Effective mass along ∇z from the ground state's density, in a rhombohedral lattice with space group R3̄c

In the infinite continuum, H = −∇² + (∇²√ρ)/√ρ has ground state √ρ, where

ρ = 1 + 0.08 C₁ − 0.1 C₂
C₁ = cos(x − 2z) + cos(y + 2z) + cos(x − y + 2z)
C₂ = cos(3x − 2y − z) − cos(3x − y + z) − cos(2x − 3y − z) + cos(2x + y + z) + cos(x − 3y + z) − cos(x + 2y − z)

The coordinates are the phases of the reciprocal basis vectors, in which ∇² = ∂x² + ∂x∂y + ∂y² + 0.75∂z². For small k along ∇z the lowest band is φ|k|². Bound φ = m/m*, which is also a mean-field condensate's superfluid fraction at this density.

Bounds are rounded outwards (lower ones down, upper ones up). Percentages come from the printed numbers.

For periodic u, the state √ρ exp(iκ(z + u)) has energy κ²J, where J = ⟨ρ|∇(z + u)|²⟩ is a mean over the cell. The best u is exact to order κ², so φ = min J/0.75. Subdividing the cell proves 0.44 ≤ ρ ≤ 1.35, so φ ≥ 0.44. By Cauchy–Schwarz, any conserved current also gives a lower bound. A uniform one gives φ ≥ 1/⟨1/ρ⟩ ≥ 0.95, and straight streamlines (Leggett) the mean of each line's harmonic mean, φ ≥ 0.95. At fixed z, ρ averages to 1, so no u(z) improves on φ ≤ 1.

Any u has a residual r = ∇·ρ∇(z + u), and correcting it would lower J by exactly ⟨r (−∇·ρ∇)⁻¹ r⟩. Replacing ρ there by its extremes puts the minimum between J − R/0.44 and J − R/1.35, where R = ⟨r (−∇²)⁻¹ r⟩. These eleven waves are needed, with −∇²f = tf:

wave | t | mean square
f₁ = sin(x − 2z) − sin(y + 2z) − sin(x − y + 2z) | 4 | 3/2
f₂ = sin(3x − 2y − z) + sin(3x − y + z) − sin(2x − 3y − z) − sin(2x + y + z) − sin(x − 3y + z) − sin(x + 2y − z) | 7.75 | 3
f₃ = [sin(2x − y) − sin(x − 2y) − sin(x + y)] cos 3z | 9.75 | 3/4
f₄ = sin(3x − 2y + 2z) − sin(3x − y − 2z) + sin(2x − 3y + 2z) − sin(2x + y − 2z) − sin(x − 3y − 2z) + sin(x + 2y + 2z) | 10 | 3
f₅ = sin(x + 4z) − sin(y − 4z) − sin(x − y − 4z) | 13 | 3/2
f₆ = sin(4x − 3y + z) + sin(4x − y − z) − sin(3x − 4y + z) − sin(3x + y − z) − sin(x − 4y − z) − sin(x + 3y + z) | 13.75 | 3
f₇ = sin(2x − 4z) − sin(2y + 4z) − sin(2x − 2y + 4z) | 16 | 3/2
f₈ = [sin(4x − 2y) − sin(2x − 4y) − sin(2x + 2y)] cos 3z | 18.75 | 3/4
f₉ = sin(4x − 2z) − sin(4y + 2z) − sin(4x − 4y + 2z) | 19 | 3/2
f₁₀ = sin(5x + 2z) − sin(5y − 2z) − sin(5x − 5y − 2z) | 28 | 3/2
f₁₁ = sin(6x − 4y − 2z) − sin(6x − 2y + 2z) + sin(4x − 6y − 2z) − sin(4x + 2y + 2z) − sin(2x − 6y + 2z) + sin(2x + 4y − 2z) | 31 | 3

∇z·∇C₁ = 1.5 f₁ and ∇z·∇C₂ = 0.75 f₂. So u = 0 has r = 0.12 f₁ − 0.075 f₂ and R = 0.12²×(3/2)/4 + 0.075²×3/7.75 ≈ 0.007577, giving 0.977 ≤ φ ≤ 0.993. Next vary u in f₁ and f₂.

−∇·(C₁∇f₁) = −(13/2) f₅ + 4 f₇
−∇·(C₂∇f₁) = −f₂ + 3 f₃ − (5/2) f₆ + (15/2) f₈
−∇·(C₁∇f₂) = (23/8) f₂ + (27/4) f₃ + (35/8) f₆ + (45/4) f₈
−∇·(C₂∇f₂) = −2 f₁ − 5 f₄ − (19/2) f₉ + 14 f₁₀ + (31/4) f₁₁

With coefficients c₁ and c₂, J = 0.75 − 0.36 c₁ + 0.45 c₂ + 6 c₁² + 0.6 c₁c₂ + 23.94 c₂². Near its minimum, u = 0.03 f₁ − 0.01 f₂ has J ≈ 0.742314 and
r = 0.002 f₁ + 0.0018 f₂ + 0.0144 f₃ + 0.005 f₄ + 0.0156 f₅ − 0.004 f₆ − 0.0096 f₇ + 0.0315 f₈ + 0.0095 f₉ − 0.014 f₁₀ − 0.00775 f₁₁.
Then R ≈ 0.000130 (its largest parts being 31% from f₈, 22% from f₅ and 12% from f₃), so 0.98935 ≤ φ ≤ 0.98963. The best u has the symmetry of ∇z·∇ρ, and all such waves up to a cutoff give:

symmetrized waves in u | J/0.75 ≤ | φ ≥ | φ ≤ | width/(1 − φ) | time
3 with t ≤ 7.75 | 0.98975 | 0.98936 | 0.98963 | 2.6% | 1 ms
7 with t ≤ 13 | 0.98968 | 0.98942 | 0.98960 | 1.7% | 0.9 ms
16 with t ≤ 22 | 0.989585 | 0.989519 | 0.989564 | 0.43% | 1 ms
37 with t ≤ 37.75 | 0.9895554 | 0.9895518 | 0.9895542 | 0.023% | 1 ms
82 with t ≤ 64.75 | 0.98955360 | 0.98955343 | 0.98955355 | 0.0011% | 2 ms

So 1.01055673 ≤ m*/m ≤ 1.01055686. Second order in ρ − 1 gives 1 − 0.007577/0.75, which is provably too high, by about 3.3% of 1 − φ. Along ∇x, φ lies in [0.9844, 0.9845], so that direction is heavier.

Changing the modulation gives:

ρ | second order | certified φ
1 + 0.04 C₁ − 0.05 C₂ | 0.9975 | [0.9974, 0.9975]
1 − 0.1 C₂ | 0.9971 | [0.9970, 0.9971]
1 + 0.08 C₁ | 0.9928 | [0.9927, 0.9928]